The dipole moment μ_z of H₂AlCl from density matrices under an energy cap

H₂AlCl is planar (yz), with Al–Cl in that order along the twofold axis z. It has Al–H = 1.58 Å, Al–Cl = 2.11 Å and ∠HAlCl = 118°. Ĥ is the Coulomb Hamiltonian of 8 electrons (24 more are frozen) in 8 orbitals: 9a₁² 3b₂² 3b₁² 4b₂² of Hartree–Fock (RHF) in cc-pVDZ, and the 4 virtual combinations closest to the STO-3G space. Its rounded integrals define a finite-basis problem, not the continuum one. Energies are in mEh, with totals counted from E(RHF) = −702.642 Eh. The Fock levels are 9a₁ −488 (50% on Cl), 3b₂ −484 (60% on Cl), 3b₁ −467 (96% on Cl), 4b₂ −429 (49% on H), 4b₁ 175 (96% on Al), 10a₁ 284 (60% on Al), 11a₁ 450 (73% on Al) and 5b₂ 532 (68% on Al). Percentages are uncertified weights of orbitals on sets of like atoms and, below, of vectors in excitations i → a of the RHF determinant (only the largest are listed).

ψ is the lowest of 480 ¹A₁ states (in C₂v), and A is the dipole moment μ_z, Σqz over all charges q, about the centre of nuclear charge (in D). Operators are projected on these states. Enclose ⟨A⟩ in ψ by semidefinite programs over the 337 elements of the one- and two-electron density matrices, given the electron number N, the spin S and an upper bound U on the energy. Bounds are rounded outwards. Widths are taken from the printed bounds; other table entries, intermediate steps and diagnostics use unrounded values.

The one-electron matrix of A has the rounded eigenvalues −4.79, −4.74, −2.01, 4.8, 4.82, 5.1, 8.61, 9, and the frozen electrons add −1.86. Filling the unrounded ones from either end with 4 pairs gives A₋ = −15.4 ≤ A ≤ A₊ = 53.3. Shell by shell, RHF gives −1.862 (frozen electrons) + 2×1.252 (9a₁) − 2×0.143 (3b₂) − 2×4.467 (3b₁) + 2×3.503 (4b₂) ≈ −1.57. Every state has ⟨O†O⟩ ≥ 0 for O ~ aa (D), a†a† (Q) and a†a (G), and ⟨O†O + OO†⟩ ≥ 0 for aaa (T1) and a†aa (T2). For O ~ a†a that keep its spin and spatial symmetry, the eigenstate ψ also obeys 7 Brillouin equations ⟨[Ĥ, O]⟩ = 0 (B) and, being the lowest, stability, ⟨[O†, [Ĥ, O]]⟩ ≥ 0 (St). So ⟨A⟩ lies between the extremes of A over all density matrices that pass these tests and have ⟨Ĥ⟩ ≤ U; no gap is needed. With U = −18.64, from full CI, verified dual solutions give these intervals, whose widths are in units of 0.149, the distance from RHF's −1.572 to the uncertified true −1.423:
conditions | largest block | seconds | energy ≥ | ⟨A⟩ | width
D and occupations ≤ 2 | 15 | 0.21 | −1778 | [−13.3, 28.9] | 280
DQ | 15 | 0.24 | −44 | [−3.2, 2.5] | 38
DQG | 22 | 0.63 | −21.0 | [−2.1, −0.5] | 11
DQG + B | 22 | 0.61 | −21.0 | [−1.52, −1.14] | 2.6
DQG + T1 + T2 | 144 | 20 | −18.675 | [−1.52, −1.33] | 1.3
DQG + T1 + T2 + B | 144 | 19 | −18.675 | [−1.441, −1.403] | 0.26

B removes 76% of the DQG width. It cannot raise the energy bound, since the relaxed set is closed under orbital rotations. T1 and T2 take the distance from that bound to U from 2.36 to 0.035, for which a square-root law predicts a width of 1.6×√(0.035/2.36) ≈ 0.19; it is 0.19. Keeping occupations between 0 and 2, DQG + B gives [−1.62, −0.99] without D, [−1.54, −1.07] without Q and [−1.7, 1.4] without G.

On states of this N and S, with the squares O†O sorted by O's spin, the DQG certificates read, with rounded multipliers, A + 2.1 ⪰ 0.158(U − Ĥ) + squares, whose mean in ψ includes 55% from singlet G, 16% from triplet G and 14% from singlet D; and −0.5 − A ⪰ 0.164(U − Ĥ) + squares, whose mean in ψ includes 59% from singlet G, 15% from triplet G and 11% from singlet D. DQG's extreme one-electron density matrices (uncertified) differ most in:
element | of A | at the minimum | in ψ | at the maximum
9a₁–10a₁ | 3.08 | −0.064 | −0.004 | 0.050
3b₁–4b₁ | 1.61 | −0.010 | 0.024 | 0.072
4b₂–5b₂ | 2.16 | −0.020 | 0.008 | 0.045
9a₁–11a₁ | 1.52 | −0.022 | 0.002 | 0.026
The minimum has |⟨[Ĥ, O]⟩| = 76 for the rotation of 9a₁ into 10a₁, and a violated doublet T2 condition, led by a†(4b₂) a(9a₁) a(10a₁). The maximum has |⟨[Ĥ, O]⟩| = 75 for the rotation of 9a₁ into 10a₁, and a violated doublet T2 condition, led by a†(4b₂) a(3b₂) a(10a₁).

Looser caps give these intervals, beside the extremes over genuine states under the same cap:
cap U | all ¹A₁ states (uncertified) | DQG | DQG + B | DQG + B + St
none | – | [−15.4, 53.3] | [−12.0, 52.8] | [−7.2, 31.5]
0 (RHF) | [−3.5, 0.7] | [−3.6, 1.0] | [−1.8, −0.5] | [−1.8, −0.5]
−18.2 (CISD) | [−1.74, −1.10] | [−2.2, −0.5] | [−1.53, −1.12] | [−1.53, −1.12]
−18.64 (full CI) | [−1.449, −1.398] | [−2.1, −0.5] | [−1.52, −1.14] | [−1.52, −1.14]

Under the RHF and CISD caps, DQG + B gives a narrower interval than perfect knowledge of which density matrices belong to states would. With no cap, B and St leave 56% of DQG's interval, and B alone 94%. The RHF value, −1.5718, is first excluded by DQG + B, and DQG + T1 + T2 + B proves that correlation in this space raises ⟨A⟩ by 0.130 to 0.169 D. ⟨A⟩ is negative, as DQG is the first to prove.